Bottom of the lowest band, from local energies, in a hexagonal lattice with space group P3

A particle in the infinite continuum has H = −∇² + V, where

V = −C₁ + 1.5 C₂ − C₃
C₁ = sin x − sin y − sin(x − y)
C₂ = cos(x + z) + cos(y − z) + cos(x − y − z)
C₃ = sin(2x − y) − sin(x − 2y) − sin(x + y)

The coordinates are the phases bᵢ·r of the cell's reciprocal basis, so ∇² = ∂x² + ∂x∂y + ∂y² + 1.5∂z², with energies in units of ħ²b₁²/2m. Reciprocal vectors G = (h, j, l) have integer entries, and |G|² = h² + hj + j² + 1.5l². Bound the least energy E₀, which is measured from V's mean.

Bounds are rounded outwards (lower ones down, upper ones up). Percentages come from the printed numbers.

Term by term V ≥ −(1×3 + 1.5×3 + 1×3) = −10.5, and subdividing the cell proves V ≥ v = −7.1. To improve on E₀ ≥ −7.1, write H = (∇ + ∇S)†·(∇ + ∇S) + ε, with S real and periodic. Here ε = V + ∇²S − |∇S|² is the local energy of exp(−S). The first term is nonnegative and annihilates exp(−S), so min ε ≤ E₀ ≤ max ε (Barta).

Build S from C₁, C₂ and C₃. Each symmetrized wave C below has −∇²C = tC, so its coefficient in ∇Cᵢ·∇Cⱼ is that in CᵢCⱼ times (tᵢ + tⱼ − t)/2.

wave | t | size at most
C₁ | 1 | 3
C₂ | 2.5 | 3
C₃ | 3 | 3
C₄ = cos x + cos y + cos(x − y) | 1 | 3
C₅ = sin z | 1.5 | 1
C₆ = sin(x − z) − sin(y + z) − sin(x − y + z) | 2.5 | 3
C₇ = cos(2x − y) + cos(x − 2y) + cos(x + y) | 3 | 3
C₈ = cos 2x + cos 2y + cos(2x − 2y) | 4 | 3
C₉ = sin(2x − y + z) − sin(x − 2y − z) − sin(x + y − z) | 4.5 | 3
C₁₀ = sin(2x − y − z) − sin(x − 2y + z) − sin(x + y + z) | 4.5 | 3
C₁₁ = sin(2x + z) − sin(2y − z) − sin(2x − 2y − z) | 5.5 | 3
C₁₂ = cos(3x − y) + cos(2x − 3y) + cos(x + 2y) | 7 | 3
C₁₃ = cos(3x − 2y) + cos(2x + y) + cos(x − 3y) | 7 | 3
C₁₄ = cos(x − 2z) + cos(y + 2z) + cos(x − y + 2z) | 7 | 3
C₁₅ = sin(3x − y + z) − sin(2x − 3y − z) − sin(x + 2y − z) | 8.5 | 3
C₁₆ = sin(3x − 2y − z) − sin(2x + y + z) − sin(x − 3y + z) | 8.5 | 3
C₁₇ = cos 3x + cos 3y + cos(3x − 3y) | 9 | 3
C₁₈ = cos(2x + 2z) + cos(2y − 2z) + cos(2x − 2y − 2z) | 10 | 3
C₁₉ = cos(4x − 2y) + cos(2x − 4y) + cos(2x + 2y) | 12 | 3

C₁² = 3/2 − C₄ + C₇ − (1/2) C₈, so |∇C₁|² = 3/2 − (1/2) C₄ − (1/2) C₇ + (1/2) C₈
C₁C₂ = −(3/2) C₅ − C₆ − (1/2) C₉ + (1/2) C₁₀ + (1/2) C₁₁, so ∇C₁·∇C₂ = −(3/2) C₅ − (1/2) C₆ + (1/4) C₉ − (1/4) C₁₀ − (1/2) C₁₁
C₁C₃ = −(1/2) C₁₂ + (1/2) C₁₃, so ∇C₁·∇C₃ = (3/4) C₁₂ − (3/4) C₁₃
C₂² = 3/2 + C₇ + C₁₄ + (1/2) C₁₈, so |∇C₂|² = 15/4 + C₇ − C₁₄ − (5/4) C₁₈
C₂C₃ = (1/2) C₁₅ + (1/2) C₁₆, so ∇C₂·∇C₃ = −(3/4) C₁₅ − (3/4) C₁₆
C₃² = 3/2 − C₇ + C₁₇ − (1/2) C₁₉, so |∇C₃|² = 9/2 − (3/2) C₇ − (3/2) C₁₇ + (3/2) C₁₉

For S = s₁C₁ + s₂C₂ + s₃C₃, ε has mean −1.5 s₁² − 3.75 s₂² − 4.5 s₃², and its terms include C₁ times −1 − s₁, C₂ times 1.5 − 2.5 s₂ and C₃ times −1 − 3 s₃.

The coefficients −1, 0.6 and −1/3 would make ∇²S cancel V. Tuned for a term-by-term estimate, S = 0.27 C₂ − 0.22 C₃ gives
ε = −0.491175 − C₁ + 0.825 C₂ − 0.34 C₃ − 0.0003 C₇ + 0.0729 C₁₄ − 0.0891 C₁₅ − 0.0891 C₁₆ + 0.0726 C₁₇ + 0.091125 C₁₈ − 0.0726 C₁₉.
The waves add up to at most 7.959 in size, so E₀ ≥ −8.46, which is no better than v.

Tuned for the true minimum, S = −0.41 C₁ + 0.34 C₂ − 0.14 C₃ gives
ε = −0.77385 − 0.59 C₁ + 0.65 C₂ − 0.58 C₃ + 0.08405 C₄ − 0.4182 C₅ − 0.1394 C₆ − 0.00215 C₇ − 0.08405 C₈ + 0.0697 C₉ − 0.0697 C₁₀ − 0.1394 C₁₁ − 0.0861 C₁₂ + 0.0861 C₁₃ + 0.1156 C₁₄ − 0.0714 C₁₅ − 0.0714 C₁₆ + 0.0294 C₁₇ + 0.1445 C₁₈ − 0.0294 C₁₉.
Subdivision proves −3.73 ≤ ε ≤ 3.5 everywhere.

Since min ε is concave in S, it can be maximized numerically, and then proved by subdivision. The listed waves join S in order of their terms' sizes in the last ε above. The shortfall is measured from the upper end of −3.0813 ≤ E₀ ≤ −3.0812, which Ritz's method and a Schur complement give in 465 fully symmetric functions (the ground state is positive, so it has that symmetry).

waves in S | rounded coefficients of C₁, C₂, C₃ | E₀ ≥ | relative shortfall | time
C₁, C₂ and C₃ | −0.41, 0.34, −0.13 | −3.717 | 21% | 83 ms
+ C₅, C₁₈ | −0.40, 0.42, −0.13 | −3.459 | 12% | 0.4 s
+ C₆, C₁₁, C₁₄ | −0.51, 0.33, −0.14 | −3.370 | 9.4% | 1.0 s
+ C₄, C₈, C₁₂, C₁₃, C₁₅ | −0.57, 0.39, −0.17 | −3.305 | 7.3% | 3.1 s
+ C₇, C₉, C₁₀, C₁₆, C₁₇, C₁₉ | −0.59, 0.39, −0.18 | −3.252 | 5.5% | 0.9 s
+ 19 more from the previous row's ε | −0.62, 0.37, −0.17 | −3.162 | 2.6% | 1.7 s

Add one wave to C₁, C₂ and C₃ and optimize again, for six of the 16 others. C₁₁ with a rounded coefficient of −0.014 gives E₀ ≥ −3.692 (removing 3.9% of the shortfall), C₁₂ with 0.011 gives −3.642 (12%), C₁₄ with 0.016 gives −3.693 (3.8%) and C₁₈ with 0.018 gives −3.460 (40%). C₅ and C₆ each remove little or nothing.

Second-order perturbation theory gives −1²×(3/2)/1 − 1.5²×(3/2)/2.5 − 1²×(3/2)/3 ≈ −3.350, which is provably too low, by about 8.7% of |E₀|.